Delsarte–Yudin bounds for 170 particles on the sphere S⁵ with the Coulomb repulsion 1/r

N = 170 classical particles lie on the unit sphere in ℝ⁶, and r is the chord between two. The energy E sums 1/r over all 14365 pairs, and E₀ is its minimum.

Bounds are rounded outwards (lower ones down, upper ones up). Gaps come from the printed bounds, and shares of the gap are rounded so that they add up.

With t = x·y = 1 − r²/2, a pair has f(t) = 1/(2 − 2t)^(1/2). The zonal polynomials of S⁵ are P₁ = t, P₂ = (6t² − 1)/5, P₃ = (8t³ − 3t)/5, P₄ = (80t⁴ − 48t² + 3)/35, P₅ = (24t⁵ − 20t³ + 3t)/7, P₆ = (112t⁶ − 120t⁴ + 30t² − 1)/21, … By the addition theorem, each structure factor S_k = 1 + (1/85) Σ_pairs P_k(t) is a sum of squares. For h = Σ c_k P_k,
E = 14450 c₀ − 85 h(1) + Σ_pairs (f − h) + 85 Σ_(k≥1) c_k S_k,
so E₀ ≥ 14450 c₀ − 85 h(1) if h ≤ f and c₁, c₂, … ≥ 0.

Where should h touch f? The uniform moments are ⟨t^j⟩ = 0, 1/6, 0, 1/16, 0, 1/32, 0, 7/384, … If S₁ to S_m vanished, a particle's 169 partners would have Σ t^j = 170⟨t^j⟩ − 1 = −1, 82/3, −1, 77/8, −1, 69/16, −1, 403/192, … up to j = m. Rule m, the Gauss or Radau quadrature for these sums, puts w partners at each root t of a polynomial. As f's derivatives are nonnegative, its Hermite interpolant there is an h ≤ f. Each has c_k ≥ 0, and proves E₀ ≥ 85 Σ w f. The last column is the rule's own 1 + Σ w P_(m+1)(t), which no real configuration can make negative. All entries are calculated from the unrounded t and w.
m | polynomial | t (w) | f(t) | lower bound | S_(m+1)
1 | 169t + 1 | −0.006 (169) | 0.7050 | 10127 | −33
2 | (t + 1)(504t − 79) | −1 (23.77), 0.157 (145.23) | 0.5000, 0.7700 | 10515 | −36
3 | 489t² + 15t − 79 | −0.418 (82.52), 0.387 (86.48) | 0.5939, 0.9031 | 10803 | −12
4 | (t + 1)(632t² − 128t − 79) | −1 (5.95), −0.267 (97.24), 0.469 (65.81) | 0.5000, 0.6283, 0.9704 | 10874.3 | −12
5 | 1144t³ + 120t² − 399t − 15 | −0.627 (34.72), −0.037 (91.09), 0.560 (43.19) | 0.5543, 0.6943, 1.066 | 10924.3 | −4.6
6 | (t + 1)(5120t³ − 696t² − 1536t + 87) | −1 (1.89), −0.513 (48.3), 0.056 (83.39), 0.593 (35.42) | 0.5000, 0.5748, 0.7277, 1.109 | 10936.82 | −3.6
7 | 3720t⁴ + 1400t³ − 1812t² − 420t + 87 | −0.768 (12.49), −0.361 (55.03), 0.137 (71.11), 0.615 (30.37) | 0.5319, 0.6062, 0.7614, 1.139 | 10942.08 | 0.56
At m = 8 the rule needs w = −0.75 at t = −1. Rule 7 has S₉ = 5.1, S₁₀ = 1.9, S₁₁ = −2.6, S₁₂ = 0.72, S₁₃ = 2.0.

For an explicit h of degree 5, round the nodes to −0.6, −0.6, 0, 0, 0.6, 0.6 (doubled where h is tangent). Calculated unrounded and shown to 5 decimals, f's divided differences are
order 0: 0.55902, 0.55902, 0.70711, 0.70711, 1.11803, 1.11803
order 1: 0.17469, 0.24682, 0.35355, 0.68488, 1.39754
order 2: 0.12021, 0.1779, 0.55221, 1.18777
order 3: 0.09615, 0.31193, 1.05927
order 4: 0.17982, 0.62279
order 5: 0.36914
h = 0.55902 + 0.17469(t + 0.6) + 0.12021(t + 0.6)² + 0.09615(t + 0.6)²t + 0.17982(t + 0.6)²t² + 0.36914(t + 0.6)²t²(t − 0.6)
= 0.70711 + 0.35355t + 0.22058t² + 0.17904t³ + 0.4013t⁴ + 0.36914t⁵
= 0.76895 + 0.48991 P₁ + 0.38447 P₂ + 0.30416 P₃ + 0.17557 P₄ + 0.10767 P₅.
Here f − h = (t + 0.6)²t²(t − 0.6)² f⁽⁶⁾(ξ)/720 ≥ 0, h(1) = 2.23073 and E₀ ≥ 10921.

Rule 7 violates S₁₁ ≥ 0. Linear programs go further, with h ≤ f proved in interval arithmetic.
degree | k > 7 held at S_k ≈ 0 | nearest shells t (w) with w ≥ 0.01, uncertified | lower bound | next S_k ≤ −0.002 (k ≤ 24) | seconds
11 | 11 | −0.233 (43.64), 0.17 (62.94), 0.619 (29.16) | 10942.78 | S₁₂ = −0.86 | 0.07
12 | 11, 12 | −0.171 (37.43), 0.179 (59.44), 0.62 (28.96) | 10942.84 | S₁₃ = −0.090 | 0.07
13 | 11, 12, 13 | −0.147 (33.13), 0.182 (58.41), 0.62 (28.91) | 10942.86 | – | 0.1

The best of 233 numerical descents has, numerically, 170 inequivalent sites, with t from −0.959 to 0.720. Its verified energy gives 10942.86 ≤ E₀ ≤ 10945.38. Random positions average 11148.2, so the correlation energy (the amount that the upper bound saves) is 202.8. Relative to the correlation energy, the gap is 404% at degree 1, 212% at 2, 70% at 3, 35% at 4, 10% at 5, 4.2% at 6, 1.6% at 7, 1.3% at 11, 1.3% at 12 and 1.2% at 13.

Of the remaining gap of 2.52, Σ (f − h) supplies 43.7% (all shares are uncertified, and from unrounded values). Here the trial's pairs are assigned to the relaxed optimum's nearest shell in t:
r | partners, relaxed | partners, trial | share of gap
0.872 | 28.9 | 30.21 | 36.4%
1.279 | 58.4 | 58.55 | 4.3%
1.515 | 33.1 | 28.12 | 0.1%
1.645 | 13.2 | 20.8 | under 0.1%
1.729 | 27.2 | 23 | 0.2%
1.901 | 8.14 | 8.32 | 2.7%
The S_k supply 56.3%, with 7.8% from those that the next table leaves out. Forbidding P_k at degree 13 adds the last column to the relative gap. A 0 means zero within the solvers' tolerance.
k | c_k | relaxed S_k | trial S_k | share of gap | loss
1 | 0.496 | 0 | 3.8×10⁻⁹ | under 0.1% | 1300%
2 | 0.410 | 0 | 5.5×10⁻⁵ | 0.1% | 342%
5 | 0.153 | 0 | 0.0077 | 4.0% | 28%
6 | 0.0751 | 0 | 0.026 | 6.6% | 7.8%
7 | 0.0277 | 0 | 0.23 | 21.4% | 2.0%
8 | 0 | 1.3 | 1.8 | 0% | 0
9 | 0 | 3.8 | 2.8 | 0% | 0
10 | 0 | 1.3 | 0.91 | 0% | 0
11 | 0.00710 | 0 | 0.33 | 7.9% | 0.39%
13 | 0.00308 | 0 | 0.82 | 8.5% | 0.011%

No slack term can exceed the gap, so a ground state has every r ≥ 0.2 (by interval bounds on the last f − h; the trial's least is 0.749) and S₁ ≤ 2.52/(85c₁) ≤ 0.060, or |Σx| ≤ 3.2.